Temple and Schur bounds for Fe₂Co as a sulfide-bridged triangle

Site 1 is Fe²⁺ (s = 2); site 2 is Fe³⁺ (s = 5/2); site 3 is Co²⁺ (s = 3/2). H = Σ J Sᵢ·Sⱼ over 3 bonds (model values, cm⁻¹):
J = 220 on 1–2
J = 170 on 2–3
J = 70 on 1–3
Bound E(S), the lowest energy of total spin S, and find the ground state's spin.

Bounds are rounded outwards (lower ones down, upper ones up), and the squared elements w and the terms of Schur's sum are rounded up. Errors and differences come from the printed numbers.

With S(…) summing spins, H is H₀ = 70 S₁·S₃ + 220 S(1,3)·S₂ plus V = −50 S₂·S₃. If S(1,3) has spin a, H₀ has Kambe's levels ε = −75 a(a+1) + 110 S(S+1) − 1303.75. Also −50 S₂·S₃ ≥ −50×(5/2)×(3/2) = −187.5.

By Weyl, a sector's nth level is at least its nth ε − 187.5; ρ is this bound for n = 2. Its first Kambe state has ⟨H⟩ = η ≥ E, where each bond of V adds J × projection factors × the dot product of the groups it joins. V's squared elements w to other states follow from 6j symbols, and only nonzero ones are listed. Temple gives E ≥ η − Σw/(ρ − η) if η < ρ. The Schur complement gives E ≥ L if L < ρ and Σ w/(ε − 187.5 − L) ≤ η − L.

S = 1, 3 multiplets: a = 7/2 at ε = −2265, 5/2 at −1740, 3/2 at −1365.
  η = −2265 − 50×(3/7)×(−45/4) = −28335/14, between −2023.929 and −2023.928, and ρ = −1927.5.
  To a = 5/2 at −1740: w = 50²×40/49 < 2041
  Temple: E ≥ −2023.929 − 2041/96.428 ≥ −2045.10.
  Schur: L = −2041.79 works, as 2041/114.29 ≤ 17.859 ≤ 17.861.

S = 0, 1 multiplet: a = 5/2 at ε = −1960.
  η = −1960 − 50×(13/35)×(−35/4) = −1797.5, which is E.

S = 2, 4 multiplets: a = 7/2 at ε = −1825, 5/2 at −1300, 3/2 at −925, 1/2 at −700.
  η = −1825 − 50×(3/7)×(−37/4) = −22775/14, between −1626.7858 and −1626.7857, and ρ = −1487.5.
  To a = 5/2 at −1300: w = 50²×108/49 < 5510.3
  Temple: E ≥ −1626.7858 − 5510.3/139.2857 ≥ −1666.35.
  Schur: L = −1658.93 works, as 5510.3/171.43 ≤ 32.1432 ≤ 32.1442.

Diagonalization certifies −2028.722 ≤ E(1) ≤ −2028.721. Errors from that upper end, relative to η − E ≈ −2023.928 + 2028.721 = 4.793, with Schur and Ritz keeping the lowest Kambe states exactly:
  Weyl: ≥ −2452.5 (8842%)
  Temple: ≥ −2045.10 (342%)
  1 state: ≥ −2041.79 (273%), ≤ −2023.928 (100%)
  2 states: ≥ −2028.761 (0.83%), ≤ −2028.646 (1.6%)
Second-order perturbation theory, −2023.928 − 2041/525 ≈ −2027.82, is too high by 19% of η − E.

For other spins Weyl gives E(3) ≥ −1352.5 from a = 7/2, E(4) ≥ −472.5 from a = 7/2, E(5) ≥ 627.5 from a = 7/2, and no less for the rest. So S = 1 is lowest, by between −1797.5 + 2028.721 = 231.221 and −1797.5 + 2028.722 = 231.222 cm⁻¹.